Bound states of a network with ten attractive vertices and four leads

The wires are AD, BD, DE, EG, FH, FI, GJ, HJ, JK of length 1; AB, AC, CF, IJ of length 2. Half-infinite leads start at C (two of them), F and K. A continuous ψ has the energy ∫ψ′² + Σαψ(vertex)², with α = −1 at B, C, D, E, F, G, H, I, J and K; α = 0 at A. Count the levels λ = −κ² below the continuum, and bound them.

Bounds on λ and κ are rounded outwards (lower ones down, upper ones up), and for the supersolution κ coth κℓ is rounded down and κ/sinh κℓ up. Percentages and factors come from the printed bounds, and are rounded up.

For given vertex values, named after the vertices, the least energy is approached with ψ linear on the wires and nearly constant on the leads:

2A² + B²/2 + 2D² + E² + 3F²/2 + G² + H² + I²/2 + 5J²/2 − AB − AC − 2AD − 2BD − CF − 2DE − 2EG − 2FH − 2FI − 2GJ − 2HJ − IJ − 2JK
= (1/2)(B − A − 2D)² + (3/2)(A − C/3 − 4D/3)² − (1/6)(C + 4D + 3F)² + (E − D − G)² − (D − 2F + G)² + (G − 2F − J)² + (H − F − J)² + 2(F − I/2 − 3J/2)² − 4(J + I/2 + K/4)² + (I + K/2)².

With three negative squares, there are exactly three negative levels. Only ten squares appear, so there is also a bounded solution at exactly zero energy.

Cutting every wire at its midpoint lowers all levels, and forcing ψ = 0 at a vertex's neighbours raises the lowest. Either way, each attractive vertex is left at the centre of a star, whose κ solves one equation.

vertex | cut star | pinned star
B, I | κ[tanh(κ/2) + tanh(κ)] = 1, κ ≤ 0.888 | unbound: Σ1/ℓ = 3/2 ≥ 1
C | κ[2 + 2 tanh(κ)] = 1, κ ≤ 0.37 | unbound: Σ1/ℓ = 1 ≥ 1
D | κ[3 tanh(κ/2)] = 1, κ ≤ 0.84 | unbound: Σ1/ℓ = 3 ≥ 1
E, G, H | κ[2 tanh(κ/2)] = 1, κ ≤ 1.044 | unbound: Σ1/ℓ = 2 ≥ 1
F | κ[1 + 2 tanh(κ/2) + tanh(κ)] = 1, κ ≤ 0.509 | unbound: Σ1/ℓ = 5/2 ≥ 1
J | κ[3 tanh(κ/2) + tanh(κ)] = 1, κ ≤ 0.656 | unbound: Σ1/ℓ = 7/2 ≥ 1
K | κ[1 + tanh(κ/2)] = 1, κ ≤ 0.739 | unbound: Σ1/ℓ = 1 ≥ 1

So λ₁ ≥ −1.09. No pinned star binds, though the network does.

For given vertex values, the least energy plus κ²∫ψ² is a quadratic form. Its matrix Q has the diagonal α + κ×(leads) + Σκ coth κℓ and the off-diagonals −κ/sinh κℓ. At κ = 0.83, (κ coth κℓ, κ/sinh κℓ) is (1.219, 0.894) for ℓ = 1; (0.892, 0.328) for ℓ = 2. Rounded down and applied to (13, 29, 4, 31, 50, 13, 48, 25, 19, 26, 23), Q gives

A: 3.003×13 − 0.328×(29 + 4) − 0.894×31 = 0.501
B: 1.111×29 − 0.328×13 − 0.894×31 = 0.241
C: 2.444×4 − 0.328×(13 + 13) = 1.248
D: 2.657×31 − 0.894×(13 + 29 + 50) = 0.119
E: 1.438×50 − 0.894×(31 + 48) = 1.274
F: 3.160×13 − 0.328×4 − 0.894×(25 + 19) = 0.432
G: 1.438×48 − 0.894×(50 + 26) = 1.08
H: 1.438×25 − 0.894×(13 + 26) = 1.084
I: 1.111×19 − 0.894×13 − 0.328×26 = 0.959
J: 3.549×26 − 0.894×(48 + 25 + 23) − 0.328×19 = 0.218
K: 1.049×23 − 0.894×26 = 0.883

Such a positive vector with no negative row (a supersolution) makes Q positive semidefinite, so λ₁ ≥ −0.6889. In general Q has one negative pivot for each level below −κ². Take the pivots from A to K.

At κ = 0.816 they are 2.97, 1.06, 2.36, 1.42, 0.858, 3.08, 0.488, 1.16, 0.773, 0.786, 0.0053, and at 0.815 the negative one is K's −0.028, so −0.6659 ≤ λ₁ ≤ −0.6642.
At κ = 0.646 they are 2.64, 0.831, 1.74, 0.674, −0.022, 2.76, 37.9, 0.934, 0.428, 1.13, 0.0099, and at 0.645 the negative ones are E's −0.033 and K's −0.0084, so −0.4174 ≤ λ₂ ≤ −0.4160.
At κ = 0.345 they are 2.19, 0.519, 0.728, −1.29, 1.82, 1.74, 0.544, 0.519, −0.545, 2.50, 8.2×10⁻⁵, and at 0.344 the negative ones are D's −1.3, I's −0.55 and K's −0.0060, so −0.11903 ≤ λ₃ ≤ −0.11833.

Against those upper bounds, κ² of the deepest cut stars overstates the binding energies by at most 65%, a factor of 2.7 and a factor of 9.3, and the supersolution, with κ set just above the numerical ground state's, overstates the first by at most 3.8%.